Choosing N-representability conditions beyond P, Q and G: 8 electrons in 7 orbitals of the molecule C=NN=C

The molecule C₂H₄N₂ (SMILES C=NN=C, with its heavy atoms numbered from the left). Bond lengths in Å: C1–N2, N3–C4 1.26. We keep 8 electrons in 7 localized RHF/6-31G orbitals, and freeze the other 22. Filled in the mean field: 1 = σ(N3–C4), 2 = sp(N3), 3 = π(C1–N2), 4 = π(N3–C4). Empty: 5 = π*(C1–N2), 6 = π*(N3–C4), 7 = σ*(N3–C4).

H = Σ h_pq E_pq + ½ Σ (pq|rs)(E_pq E_rs − δ_qr E_ps), where E_pq = a_p†a_q + b_p†b_q, and a and b annihilate up and down electrons. Our bounds are for this finite model, defined by these rounded integrals, with h_pq = h_qp, (pq|rs) = (qp|rs) = (rs|pq) and all others zero. Repulsion integrals under 15 were replaced by their mean field. All energies are in millihartree.
h11 = −4503, h22 = −3757, h33 = −2506, h44 = −3404, h55 = −2245, h66 = −3119, h77 = −2948, h12 = −134, h13 = −30, h15 = −88, h17 = −426, h23 = 119, h24 = −5, h25 = 310, h27 = −78, h34 = −3, h35 = 367, h37 = −38, h46 = −534, h56 = 10, h57 = 76, h67 = 2
(11|11) = 825, (11|22) = 534, (11|33) = 248, (11|44) = 563, (11|55) = 270, (11|66) = 554, (11|77) = 727, (22|22) = 723, (22|33) = 282, (22|44) = 466, (22|55) = 314, (22|66) = 478, (22|77) = 509, (33|33) = 497, (33|44) = 237, (33|55) = 500, (33|66) = 253, (33|77) = 237, (44|44) = 497, (44|55) = 253, (44|66) = 500, (44|77) = 536, (55|55) = 525, (55|66) = 271, (55|77) = 258, (66|66) = 525, (66|77) = 550, (77|77) = 700
(12|12) = 36, (14|14) = 69, (16|16) = 28, (17|17) = 160, (24|24) = 31, (25|25) = 40, (26|26) = 34, (27|27) = 28, (35|35) = 155, (46|46) = 155, (47|47) = 30, (67|67) = 42
(11|15) = 45, (11|17) = 68, (11|25) = −73, (11|27) = 30, (11|35) = −55, (11|37) = 19, (11|46) = 57, (22|12) = 44, (22|17) = 127, (22|23) = −17, (22|25) = −110, (22|35) = −61, (22|46) = 158, (33|17) = 30, (33|25) = 47, (33|35) = −40, (33|46) = 47, (44|15) = 21, (44|17) = 32, (44|25) = −57, (44|27) = 16, (44|35) = −47, (44|46) = 40, (55|17) = 40, (55|25) = 43, (55|35) = −36, (55|46) = 57, (66|15) = 20, (66|17) = 32, (66|25) = −57, (66|35) = −57, (66|46) = 36, (77|15) = 37, (77|17) = 34, (77|25) = −69, (77|27) = 26, (77|35) = −51, (77|37) = 20, (77|46) = 25
(12|17) = 15, (12|27) = 20, (12|46) = 17, (14|24) = 18, (14|26) = 24, (14|67) = 49, (16|47) = 28, (17|25) = −26, (17|46) = 121, (17|57) = 15, (23|35) = 35, (24|26) = 31, (25|46) = −28, (26|67) = 16, (35|46) = −17

How cheaply can we bound the energy E of the lowest singlet to within 0.7? The variational 2-RDM (two-electron reduced density matrix) lower bound, or bootstrap, is a semidefinite program. Its unknowns are the one- and two-body moments (expectation values), and it minimizes ⟨H⟩ under conditions that the true state meets. The moments that it finds, the minimizer, need not be those of any state. They can be taken real, and averaged over spin rotations. We start with the sum rules ⟨N⟩ = 8, ⟨E_pq N⟩ = 8⟨E_pq⟩ and ⟨S²⟩ = 0, and with ⟨O†O⟩ ≥ 0 for every O that removes two electrons (the P condition), adds two (Q) or moves one (G). At each step we try further conditions, going on to larger ones, up to a limit, if none gains much. We shortlist them by their results, and from that list keep the cheapest that meets the target, or else the cheapest that gains at least two thirds as much as the best.

For orbital 1, say, α1 = a1†a1, β1 = b1†b1, α1′ = 1 − α1, n1 = E11, m1 = 2 − n1, S1 is its spin, and s1 and d1 project on single and double occupation. A configuration lists the number of electrons in each orbital. The upper bound comes from a truncated configuration-interaction (CI) trial state, here multireference CISD (up to two electrons moved from 2222000, 2202200 or 2220020), at −16843.43. Its main configurations, with their weights rounded down, are 2222000 91.5%, 2202200 3.8%, 2220020 2.7%, 1221011 0.75%, 0222002 0.24%, 2112200 0.13%. We build several such states with the help of full CI, which is affordable here, and pick one with a small error. Full CI also guides the search, by showing how much is left to gain. Numbers are computed in floating point unless they are called proved. Proved bounds are rounded outwards. Unproved energies and gains can be off by 1 in their last digit, as we round them so that they add up. Working uses the printed numbers, an expectation value given without working uses the unrounded moments, and a 0 may be a small number rounded.

Step 1. P, Q and G give −16848.03, which leaves a gap of 4.60. We show a few of the moments, rounded, in units of 10⁻⁴. We mostly pick ones that differ a lot from the trial state's, or that a test below depends on.
moment | meaning | trial state | minimizer
d7 | σ*(N3–C4) doubly occupied | 31 | 42
m3n6 | holes in π(C1–N2) times electrons in π*(N3–C4) | 65 | 260
n5n6 | electrons in π*(C1–N2) times electrons in π*(N3–C4) | 79 | 338
S4·S7 | spin correlation of π(N3–C4) and σ*(N3–C4) | 19 | 29
S6·S7 | spin correlation of π*(N3–C4) and σ*(N3–C4) | −35 | −56
E52² | a pair from sp(N3) to π*(C1–N2) | −515 | −896
E61E74 | electrons from σ(N3–C4) to π*(N3–C4) and from π(N3–C4) to σ*(N3–C4) | 120 | −55
Against the trial state, the minimizer changes the terms of H that move no electrons by +8.2. Among the others, it saves most on moving two electrons from σ(N3–C4) and π(N3–C4) to π*(N3–C4) and σ*(N3–C4) (−2.3), then a pair from sp(N3) to π*(C1–N2) (−1.5), then a pair from σ(N3–C4) to σ*(N3–C4) (−1.5).
With K = n5 + n6 + n7 electrons excited, ⟨K(K − 1)⟩/⟨K⟩ would be 1 for double excitations alone. It is 1.10 in the trial state and 1.46 in the minimizer, whose excitations come in larger bunches.

Erdahl's T2 condition is ⟨O†O + OO†⟩ ≥ 0 for any sum O of products of a creator followed by two annihilators. The three-body terms cancel. The negative eigenvalues of the whole T2 matrix, over spin orbitals, add up to −4813 in those units, with most weight on products of the orbitals 6†35 (3%), 3†25 (3%), 5†35 (2%) and 2†35 (2%).

To find the numbered tests, we scan thousands of simple inequalities at the minimizer, and pick a few that it breaks, favouring short ones with a large estimated gain. For contrast, we sometimes add one that it meets.

(1) W = 3 S1·S7 + 2 S6·S7 vanishes unless σ*(N3–C4) has an unpaired electron. If only orbital 1 has one too, W ≥ −9/4, and if only 6 has, W ≥ −3/2. If both have, W is 5/4 in the quartet and −5/4 ± ½√7 in the doublets. So, rounding down, W ≥ −(21/8) s7.
⟨(21/8) s7 + 3 S1·S7 + 2 S6·S7⟩ = (21/8)(76) + 3(−47) + 2(−56) = −53.5, which is impossible. The trial state gives 16.3.

(2) This tests the spins and occupations of σ(N3–C4), π*(N3–C4) and σ*(N3–C4) with the T2 operators u = b7†a6a7 and v = b1†a1a6, writing (u,v) for ⟨u†v + vu†⟩.
(u,u) = ⟨α6α7β7′ + α6′α7′β7⟩ = ⟨β7 + α6α7 − α6β7 − α7β7⟩ = 80 + 14 − 51 − 42 = 1
(v,v) = ⟨α1β1′α6 + α1′β1α6′⟩ = ⟨α1′ − α1′β1′ − α1′α6 + β1′α6⟩ = 79 − 35 − 22 + 41 = 63
(u,v) = ⟨a1†b7†b1a7⟩ = 31
For O = 2u − v, (O,O) = 4(1) + 63 − 4(31) = −57, which is impossible. The trial state gives 10.

(3) The spin of π(N3–C4) can couple to σ*(N3–C4) only while that holds one electron, and S4·S7 is −¾ in a singlet and ¼ in a triplet. So S4·S7 ≤ ¼ s7.
⟨¼ s7 − S4·S7⟩ = ¼(76) − 29 = −10, which is impossible. The trial state gives 2.1. Mixing in 10/12.1 ≈ 83% of the trial state would repair it, so alone it can close at most that much of the gap.

T2′ extends T2 by letting each of its two squares add its own single annihilators, on any of the same orbitals, to O. Braces limit O to some orbitals. Three sets in braces give the orbitals for each of O's three factors. Doublet or quartet limits O to that spin. We can ask that a few orbitals have a positive reduced density matrix, with only the electron numbers and spins that the other orbitals can complete. Its higher moments are new unknowns, shared with any other condition on those orbitals.
A condition's cost is its number of Lagrange multipliers: one for an equation or inequality, and r(r + 1)/2 for each spin block with r rows, which makes 3724 for P, Q and G. Its least eigenvalue is that of its matrix at the current minimizer, in the moments' units, with a row for each distinct product of operators. Its gain is the rise in the bound when we add it and solve again. A density matrix has a row for each allowed state. Higher moments are chosen to make the least eigenvalue as large as possible, even where kept conditions share them.
To search for good orbitals for a type of condition, we estimate the gains of many choices, solve with up to three of the most promising, and list the best. Other candidates may just take the orbitals of a numbered test. In all we solve with 13 conditions, and list 8.
condition | cost | least eigenvalue | gain
(3) alone | 1 | – | 0.09
quartet T2 on {1,5,7}†{6}{1,2,7} | 45 | −16 | 0.48
T2′ on {4,7} | 81 | −17 | 0.06
density matrix of {2,3,5} | 105 | −2.0 | 0.77
density matrix of {1,6,7} | 105 | −0.88 | 0.36
(2) for every choice of orbitals | 210 | – | 0.29
T2 on {1,6,7} | 423 | −13 | 0.30
T2 on {2,4,5,6}†{2,5}{3,5} | 484 | −21 | 0.32
We keep the density matrix of {2,3,5}, and the gap falls to 3.83.

Step 2. The unit is now 10⁻⁵.
moment | meaning | trial state | minimizer
d7 | σ*(N3–C4) doubly occupied | 309 | 426
m1n5 | holes in σ(N3–C4) times electrons in π*(C1–N2) | 159 | 1446
n5n7 | electrons in π*(C1–N2) times electrons in σ*(N3–C4) | 170 | 1089
S5·S7 | spin correlation of π*(C1–N2) and σ*(N3–C4) | −18 | 193
E61E74 | electrons from σ(N3–C4) to π*(N3–C4) and from π(N3–C4) to σ*(N3–C4) | 1203 | −265
⟨K(K − 1)⟩/⟨K⟩ is 1.33, against 1.10 in the trial state.

T1 is like T2, but for products of three annihilators. The negative eigenvalues of T1 add up to −8083, led by 267 (9%), 135 (8%), 157 (7%) and 167 (7%). Those of T2 add up to −40575, led by 6†35 (3%), 7†67 (3%), 7†47 (2%) and 7†17 (2%).

(4) Let T = S3 + S6 + S7, the spin of π(C1–N2), π*(N3–C4) and σ*(N3–C4), and X = s6 − s3 − s7. If just 6 is singly occupied, X = 1 and a spin is left over, so T² ≥ ¾. Otherwise X ≤ 0. So T² ≥ ¾X.
⟨T² − ¾X⟩ = ⟨(3/2) s3 + (3/2) s7 + 2 S3·S6 + 2 S3·S7 + 2 S6·S7⟩ = (3/2)(363) + (3/2)(735) + 2(−94) + 2(−24) + 2(−499) = 413, so it holds. The trial state gives 894.

(5) This tests the spins and occupations of σ(N3–C4), π*(N3–C4) and σ*(N3–C4) with the T2 operators u = b7†a6a7, v = b1†a1a6 and w = b5†a5a7.
(u,u) = ⟨α6α7β7′ + α6′α7′β7⟩ = ⟨β7 + α6α7 − α6β7 − α7β7⟩ = 793 + 116 − 449 − 426 = 34
(v,v) = ⟨α1β1′α6 + α1′β1α6′⟩ = ⟨α1′ − α1′β1′ − α1′α6 + β1′α6⟩ = 802 − 359 − 202 + 374 = 615
(w,w) = ⟨α5β5′α7 + α5′β5α7′⟩ = ⟨β5 − α5β5 + α5α7 − β5α7⟩ = 4621 − 4437 + 337 − 208 = 313
(u,v) = ⟨a1†b7†b1a7⟩ = 315
(u,w) = ⟨−a5†b7†b5a6⟩ = −31
(v,w) = 0
For O = 12u − 6v + w, (O,O) = 144(34) + 36(615) + 313 − 144(315) + 24(−31) − 12(0) = −18755, which is impossible. The trial state gives 3640.

(6) The spin of σ*(N3–C4) can couple to π*(C1–N2) only while that holds one electron. So S5·S7 ≤ ¼ s5.
⟨¼ s5 − S5·S7⟩ = ¼(368) − 193 = −101, which is impossible. The trial state gives 76. So alone it can close at most 101/177 ≈ 57% of the gap.

(7) X = α2′ + α3′ + α7 − α5 takes integer values, so X(X − 1) ≥ 0.
⟨½X(X − 1)⟩ = ⟨α5 + α2′α3′ − α2′α5 + α2′α7 − α3′α5 + α3′α7 − α5α7⟩ = 4621 + 67 − 388 + 152 − 4287 + 120 − 337 = −52, which is impossible. The trial state gives 37. So alone it can close at most 52/89 ≈ 58% of the gap.

Occupation probabilities are only the diagonal of a density matrix: each pattern of up and down electrons on the orbitals gets a nonnegative probability.
We solve with 30 conditions, and list 12. From a long list like this one we also drop some at random, but never the best of all.
condition | cost | least eigenvalue | gain
(7) alone | 1 | – | 0.03
(6) alone | 1 | – | 0.01
(5) with any coefficients | 6 | −105 | 0.29
density matrix of {5,7} | 15 | −70 | 0.03
occupation probabilities of {1,6,7} | 36 | −1.0 | 0.02
quartet T2 on {1,7}†{1,6,7}{4,6,7} | 78 | −126 | 0.30
T2′ on {4,7} | 81 | −186 | 0.09
T2 on {1,5,7}†{6}{1,2,7} | 216 | −147 | 0.49
T1 on {1,4}{2,6,7}{2,4,6,7} | 423 | −155 | 0.47
T2 on {1,2,5,7}†{1,7}{4,6} | 664 | −185 | 0.56
T1 on {1,2,4,6,7} | 875 | −183 | 0.74
T1 on {1,2,6}{1,4,6}{2,4,5,7} | 1217 | −205 | 0.75
We keep T2 on {1,2,5,7}†{1,7}{4,6}, and the gap falls to 3.27.

Step 3. The unit is now 10⁻⁴.
moment | meaning | trial state | minimizer
m1m4 | holes in σ(N3–C4) times holes in π(N3–C4) | 88 | 122
m1n5 | holes in σ(N3–C4) times electrons in π*(C1–N2) | 16 | 111
m1n7 | holes in σ(N3–C4) times electrons in σ*(N3–C4) | 192 | 223
n5n6 | electrons in π*(C1–N2) times electrons in π*(N3–C4) | 79 | 224
E71E64 | electrons from σ(N3–C4) to σ*(N3–C4) and from π(N3–C4) to π*(N3–C4) | −1584 | −1640
⟨K(K − 1)⟩/⟨K⟩ is 1.33, against 1.10 in the trial state.

The negative eigenvalues of T1 add up to −637, led by 157 (9%), 167 (9%), 135 (8%) and 267 (7%). Those of T2 add up to −3020, led by 6†35 (3%), 1†46 (3%), 4†17 (2%) and 7†35 (2%).

(8) This tests the amplitude for moving two electrons from π(N3–C4) and π*(N3–C4) to σ(N3–C4) and σ*(N3–C4) with the T2 operators u = b4†a1a7 and v = b7†a6a7.
(u,u) = ⟨α1β4′α7 + α1′β4α7′⟩ = ⟨α1′ − α1′β4′ − α1′α7 + β4′α7⟩ = 78 − 43 − 72 + 38 = 1
(v,v) = ⟨α6α7β7′ + α6′α7′β7⟩ = ⟨β7 + α6α7 − α6β7 − α7β7⟩ = 84 + 17 − 42 − 38 = 21
(u,v) = ⟨−a1†b7†b4a6⟩ = 14
For O = 2u − v, (O,O) = 4(1) + 21 − 4(14) = −31, which is impossible. The trial state gives 9.5.

We solve with 24 conditions, and list 11.
condition | cost | least eigenvalue | gain
(8) with any coefficients | 3 | −6.2 | 0.07
occupation probabilities of {1,3,7} | 36 | −0.32 | 0.00
density matrices of {1,2,7}, {1,3,7}, {1,4,7} and {1,6,7} | 420 | −0.62 | 0.16
T2′ on {1,4,7} | 606 | −2.8 | 0.02
T1 on {1,4,6}{1,2,6,7}{2,4,6,7} | 796 | −15 | 0.38
density matrix of {1,4,6,7} | 902 | −0.27 | 0.27
T2 on {1,2,4,6}†{1,4}{1,6,7} | 1200 | −7.6 | 0.16
T1 on {1,2,4,5}{1,2,5,7}{1,4,6,7} | 2101 | −14 | 0.58
T2 on {1,2,4,5}†{1,4}{2,5,6,7} | 2608 | −14 | 0.26
T1 on {1,2,4,5,6,7} | 2695 | −16 | 0.73
T2′ on {1,2,4,6,7}†{1,4}{2,6,7} | 2950 | −12 | 0.29
We keep T1 on {1,2,4,5}{1,2,5,7}{1,4,6,7}, and the gap falls to 2.69.

Step 4.
moment | meaning | trial state | minimizer
m1n5 | holes in σ(N3–C4) times electrons in π*(C1–N2) | 16 | 116
m3n7 | holes in π(C1–N2) times electrons in σ*(N3–C4) | 16 | 109
n5n7 | electrons in π*(C1–N2) times electrons in σ*(N3–C4) | 17 | 123
E64² | a pair from π(N3–C4) to π*(N3–C4) | −3357 | −3428
E71E64 | electrons from σ(N3–C4) to σ*(N3–C4) and from π(N3–C4) to π*(N3–C4) | −1584 | −1643
Against the trial state, the minimizer changes the terms of H that move no electrons by +6.33. Among the others, it saves most on moving two electrons from σ(N3–C4) and π(N3–C4) to π*(N3–C4) and σ*(N3–C4) (−1.57), then a pair from π(N3–C4) to π*(N3–C4) (−1.11), then two electrons from sp(N3) and π(N3–C4) to π*(C1–N2) and π*(N3–C4) (−0.94).
⟨K(K − 1)⟩/⟨K⟩ is 1.27, against 1.10 in the trial state.

The negative eigenvalues of T1 add up to −368, led by 345 (9%), 135 (8%), 267 (8%) and 167 (8%). Those of T2 add up to −2130, led by 6†35 (3%), 5†35 (2%), 4†26 (2%) and 4†46 (2%).

We solve with 9 conditions, and list 5.
condition | cost | least eigenvalue | gain
T1 on {2,6}{1,3,4}{2,5,6,7} | 786 | −3.8 | 0.09
density matrices of {1,2,3,7} and {1,3,6,7} | 1804 | −0.28 | 0.10
quartet T2 on {2,3,5}†{1,3,4,5,6,7}{2,3,4,5,6,7} | 2016 | −9.6 | 0.22
quartet T2 on {1,2,4,5,7}†{1,3,4,5,6,7}{2,3,4,5,6,7} | 5565 | −12 | 0.45
all of T1 | 6958 | −18 | 0.68
We keep all of T1, and the gap falls to 2.01.

Step 5.
moment | meaning | trial state | minimizer
m1n5 | holes in σ(N3–C4) times electrons in π*(C1–N2) | 16 | 63
m3n7 | holes in π(C1–N2) times electrons in σ*(N3–C4) | 16 | 66
n5n7 | electrons in π*(C1–N2) times electrons in σ*(N3–C4) | 17 | 74
E64² | a pair from π(N3–C4) to π*(N3–C4) | −3357 | −3410
E71E64 | electrons from σ(N3–C4) to σ*(N3–C4) and from π(N3–C4) to π*(N3–C4) | −1584 | −1654

The negative eigenvalues of T2 add up to −515, led by 4†46 (5%), 6†46 (4%), 2†26 (4%) and 2†24 (4%).

We solve with 11 conditions, and list 8.
condition | cost | least eigenvalue | gain
T2′ on {1,2,3} | 606 | 1.4 | 0.00
density matrices of {2,3,5,7} and {2,4,5,6} | 1804 | −0.18 | 0.13
quartet T2 on {1,2,4,5,6,7}†{1,5,6,7}{4,5,6,7} | 1830 | −1.5 | 0.08
quartet T2 on {1,2,3,5,6,7}†{1,3,4,5,6,7}{2,3,4,5,6,7} | 8001 | −5.5 | 0.27
T2′ on {2,3,4,5,6} | 10455 | −6.7 | 0.11
T2 on {1,2,3,4,5,6,7}†{3,4,6}{2,3,5,7} | 16044 | −6.6 | 0.13
T2′ on {1,2,4,5,6,7} | 30201 | −11 | 0.70
T2′ on {1,2,4,5,6,7}†{2,3,4,5,7}{1,2,4,5,6,7} | 46041 | −15 | 1.12
We keep T2′ on {1,2,4,5,6,7}†{2,3,4,5,7}{1,2,4,5,6,7}, and the gap falls to 0.89.

We stop here, as the conditions have grown too costly.

These five additions cost 55869, and fall short of the target. Leaving out each addition in turn would lose 0.00, 0.00, 0.00, 0.05 and 1.12. For comparison, P, Q and G would leave 2.18 with all of T1 at a cost of 6958, or 0.53 with all of T2′ at a cost of 74781.

For the conditions that we kept, the Lagrange multipliers write H as a constant plus terms with nonnegative expectation values (a sum-of-squares certificate, too long to print). Rounding them and the trial state, checking in exact arithmetic and rounding the result outwards proves −16844.33 ≤ E ≤ −16843.43.
Evaluating the certificate in the trial state shows where the remaining gap is, rounded so as to add up: 0.03 in P, 0.06 in Q, 0.26 in G, 0.07 in all of T1 and 0.47 in T2′ on {1,2,4,5,6,7}†{2,3,4,5,7}{1,2,4,5,6,7}. The other conditions have under 0.01 each. Full CI gives −16843.81, so 0.38 of the gap is the trial state's own error.